The one-dimensional soft-Coulomb model of H₃

Three electrons on a continuous line repel by w(r) = 1/√(r² + 1), in atomic units. Fixed nuclei of charges 1, 1 and 1 at x = −1.75, 0.25 and 1.75 attract each with v(x) = −1/√((x + 1.75)² + 1) − 1/√((x − 0.25)² + 1) − 1/√((x − 1.75)² + 1). E is the lowest doublet, and E′ the second doublet. Nuclear repulsion is not included.

Bounds, including those on v and orbital energies, are rounded outwards (lower ones down, upper ones up). Gaps come from the printed numbers.

Cutting the line at ±17 with Neumann conditions can only lower E, and v ≥ −0.179 outside. With one, two or three electrons out there, their repulsion dropped and the rest bounded as below, the energy is at least −2.906 − 0.179 = −3.085, −1.762 − 2 × 0.179 = −2.120 or −3 × 0.179 = −0.537. So a lower bound for |x| < 17 holds on the whole line, up to −3.085.

At the nuclei, v(−1.75) = −1 − 1/√5 − 1/√13.25 = −1.722, v(0.25) = −1/√5 − 1 − 1/√3.25 = −2.002 and v(1.75) = −1/√13.25 − 1/√3.25 − 1 = −1.829. Inside the cuts, orbitals 1 to 4 have energies of at least −1.762, −1.357, −0.956, −0.639. Dropping w gives E ≥ −2 × 1.762 − 1.357 = −4.881.

A preliminary trial state gives E ≤ −3.38. Bazley's inequality w ≥ P[P(w + c)⁻¹P]⁻¹P − c holds for any projection P and shift c > 0. If P keeps the orbital products with energy under the cutoff −3.38 + 3c, all others stay at or above −3.38, and a finite matrix gives the bound. Projected singly, the pairs in the orbitals (1,1,2), even or odd under exchange, would trade means for harmonic means:
pair | number | ⟨w⟩ | 1/⟨1/(w + 0.1)⟩ − 0.1
(1,1) even | 1 | 0.681 | 0.604
(1,2) odd | 1.5 | 0.542 − 0.128 ≈ 0.414 | 0.374
(1,2) even | 0.5 | 0.542 + 0.128 ≈ 0.670 | 0.590
First order is about −4.881 + 0.681 + 1.5 × 0.414 + 0.5 × 0.670 ≈ −3.244. The cutoff −3.08 keeps 45 doublets and gives −3.398. The best trial state's main configurations in the first eight orbitals have these uncertified weights.
orbitals | energy | in that matrix's lowest state | in the best trial state
(1,1,2) | −2 × 1.762 − 1.357 = −4.881 | 0.8247 | 0.8098
(1,2,3) | −1.762 − 1.357 − 0.956 = −4.075 | 0.0889 | 0.0955
(1,1,4) | −2 × 1.762 − 0.639 = −4.163 | 0.0661 | 0.0713
(1,1,3) | −2 × 1.762 − 0.956 = −4.480 | 0.0123 | 0.0117
(1,3,4) | −1.762 − 0.956 − 0.639 = −3.357 | 0.0016 | 0.0024
(2,2,4) | −2 × 1.357 − 0.639 = −3.353 | 0.0013 | 0.0018
(2,3,3) | −1.357 − 2 × 0.956 = −3.269 | 0.0014 | 0.0016
all others | – | 0.0037 | 0.0059

Rayleigh–Ritz with walls at ±17 gives upper bounds, and gaps are relative to w's effect, 1.50.
c | cutoff | Neumann states | lower | upper | gap | time
0.1 | −3.08 | 45 | −3.398 | −3.380 | 1.2% | 50 ms
0.3 | −2.48 | 120 | −3.3898 | −3.3832 | 0.44% | 60 ms
0.5 | −1.88 | 293 | −3.3876 | −3.3845 | 0.21% | 0.096 s
1 | −0.38 | 1398 | −3.38595 | −3.38521 | 0.049% | 1.1 s
So −3.38595 ≤ E ≤ −3.38521. Removing electrons in turn (the least spin is lowest, by Lieb–Mattis) leaves H₃⁺ in [−2.90548, −2.90546], costing 0.47973 to 0.48049, then H₃²⁺ in [−1.76179, −1.76178], costing 1.14367 to 1.14370.

The same method encloses the other state.
state | bound without w (inside the cuts) | main orbitals and weight | lower | upper | minus E
second doublet | −4.480 | (1,2,2), 42% | −3.1690 | −3.1671 | [0.21621, 0.21885]

Moving the three nuclei gives:
spacings | nuclear repulsion | that plus E | E′ − E
1, 0.5 | w(0.5) + w(1) + w(1.5) = 2.1562 | [−1.7921, −1.7889] | [0.1931, 0.2093]
1.5, 1 | w(1) + w(1.5) + w(2.5) = 1.6332 | [−2.0274, −2.0250] | [0.2399, 0.2444]
2, 1.5 | w(1.5) + w(2) + w(3.5) = 1.276635 | [−2.10932, −2.10857] | [0.21621, 0.21885]
2.5, 2 | w(2) + w(2.5) + w(4.5) = 1.0355 | [−2.1141, −2.1119] | [0.1532, 0.1580]
3.5, 3 | w(3) + w(3.5) + w(6.5) = 0.7430 | [−2.05620, −2.05546] | [0.06270, 0.06437]
So along this path the total has a local minimum between (2, 1.5) and (3.5, 3).